How much frustration a ferromagnet on the square-octagon lattice with the short diagonals of its octagons survives, J = (−1, J₂, −0.25)

Spins 1/2 sit on the infinite square-octagon lattice with the short diagonals of its octagons. Its 2D cell has four sites (A1 to A4), and A4(1,0) is A4 shifted by (1,0) cells. Each cell's 14 bonds form three symmetry classes:
class 1, J₁ = −1: A1–A2, A1–A4(1,0), A2–A3, A3–A4(1,0) (making squares)
class 2, J₂ > 0: A1–A3(0,−1), A2–A4 (making dimers)
class 3, J₃ = −0.25: A1–A2(1,0), A1–A2(0,−1), A1–A4, A1–A4(1,−1), A2–A3(−1,0), A2–A3(0,−1), A3–A4, A3–A4(1,1) (short diagonals, making separate nets)
H = Σ J Sᵢ·Sⱼ counts each bond once, with ħ = 1. Bound J₂*, the largest J₂ at which the fully polarized state is a ground state.

Bounds, including the single magnon's threshold, are rounded outwards (lower ones down, upper ones up). Gaps and percentages come from the printed bounds, but the figure after “at least” is the exact difference, rounded down.

Let p₁, p₂, p₃ average the singlet projector Π = 1/4 − S·S by class. A cell's energy exceeds the polarized state's by 4p₁ − 2J₂p₂ + 2p₃. Three spins obey aΠ₁₂ + bΠ₂₃ ≥ Π₁₃/(1/a + 1/b) for a, b > 0, like conductances in series. The path A1–A4(1,0)–A3(0,−1) spans a class-2 bond. Sharing each ferromagnetic coupling among that path's symmetry copies gives 2 to its one class-1 bond and 1 to its one class-3 bond. So J₂* ≥ 1/(1/2 + 1) = 2/3.

To test a magnon, tilt the spins by small angles proportional to u = 3, 2, 3, 2 on A1, A2, A3, A4, changing sign with each step along the second axis. A bond's Π is then proportional to (Δu)², and by class Σ(Δu)² is 4 × 1² = 4, 36 and 4 × 1² + 4 × 5² = 104. So J₂* ≤ (4 + 0.25 × 104)/36 = 5/6 < 0.834.

Each of these optimized states lies below the polarized one for J₂ over its entry, by interval arithmetic.
state | J₂* ≤
two magnons over 3000 nearby relative positions, with Bloch phases (180°, 180°) per cell | 0.831
three magnons over 9000 nearby relative positions, with Bloch phases (0°, 180°) per cell | 0.826
four magnons over 12000 nearby relative positions, with Bloch phases (0°, 0°) per cell | 0.794
16 unentangled spins, repeated by (2,0) (0,2), with p₂ = 0.35 | 0.835
one 16-site cluster, repeated by (2,0) (1,−2), with p₂ = 0.98 | 0.723
one 16-site cluster joined by three 4-site gates, repeated by (2,0) (0,2), with p₂ = 0.98 | 0.721

Spread the coefficients of 4p₁ − 2J₂p₂ + 2p₃ over a cluster to make an operator W, perhaps with added terms whose weights cancel over equivalent places. If W ≥ 0, then summing its symmetry copies shows that no state lies below the polarized one, so J₂* ≥ J₂. Here are six of 50 clusters tried with tuned weights, each the best trade-off of bound and simplicity in its size range, except V, picked as a weaker contrast:
I, A1 with three of its seven neighbours: A1, A3(0,−1), A2, A4(1,0)
II, a class-3 square with four of its 16 neighbours: A1, A4, A3(−1,−1), A2(0,−1), A2, A1(−1,0), A3(0,−1), A4(0,−1)
III, a triangle with seven of its eleven neighbours and one further site: A1, A2, A4, A3, A4(1,0), A3(0,−1), A1(0,1), A1(−1,0), A3(−1,−1), A2(0,−1), A4(0,−1)
IV, a class-1 bond with eight of its ten neighbours and two further sites: A1, A2, A4, A3(0,−1), A3, A4(1,0), A1(0,1), A2(1,0), A1(−1,0), A2(0,−1), A4(0,−1), A3(−1,−1)
V, a class-2 bond with its eight neighbours and two further sites: A1, A3(0,−1), A2, A2(0,−1), A4(1,0), A4(1,−1), A3, A1(0,−1), A4, A2(1,0), A4(0,−1), A2(1,−1)
VI, a class-1 bond with its ten neighbours and two further sites: A1, A2, A4, A3(0,−1), A3, A4(1,0), A1(0,1), A2(1,0), A1(−1,0), A2(0,−1), A3(−1,0), A4(1,−1), A4(0,−1), A3(−1,−1)
The table has the best J₂ at which a search by Newton's method certified each, to 0.001, with the number of free weights in brackets.
cluster | sites | equal weights | tuned weights | added pair terms | added four-site terms | gap relative to 0.721 | seconds
I | 4 | 0.666 | none free | none free | none free | 7.6% | <0.1
II | 8 | 0.666 | none free | none free | none free | 7.6% | 0.2
III | 11 | 0.630 | 0.683 (21) | 0.684 (39) | not run | 5.1% | 27
IV | 12 | 0.632 | 0.684 (12) | 0.685 (20) | not run | 5.0% | 17
V | 12 | 0.607 | 0.666 (4) | 0.685 (7) | not run | 5.0% | 6
VI | 14 | 0.541 | 0.686 (14) | 0.688 (32) | not run | 4.6% | 44

At J₂ = 0.68, number the sites of IV from 1 to 12 and share out these weights evenly:
Π, class 1, total 4: 1.28 over 1–2; 1.49 over 1–6, 2–5; 0.61 over 3–9, 4–10; 0.54 over 5–6; 0.08 over 11–12
Π, class 2, total −1.36: −0.87 over 1–4, 2–3; −0.36 over 5–7, 6–8; −0.13 over 9–12, 10–11
Π, class 3, total 2: 0.66 over 1–3, 2–4; 0.28 over 1–8, 2–7; 0.12 over 1–10, 2–9; 0.44 over 3–5, 4–6; 0.17 over 3–12, 4–11; 0.29 over 5–8, 6–7; 0.04 over 9–11, 10–12
Interval Cholesky factorization proves W ≥ 0.0063 outside the polarized multiplet, where it vanishes, so J₂* ≥ 0.68. The table's 0.684 comes from a separate certificate at that J₂, with the weights tuned to seven decimals.

The best lower bound is the table's entry for VI with added pair terms, whose certificate isn't printed. So 0.688 ≤ J₂* ≤ 0.721. Cluster VI closes 39% of the distance from 2/3 to 0.721. The softest single magnon found would put the threshold at 0.834, which the state of one 16-site cluster joined by three 4-site gates proves too high by at least 0.112.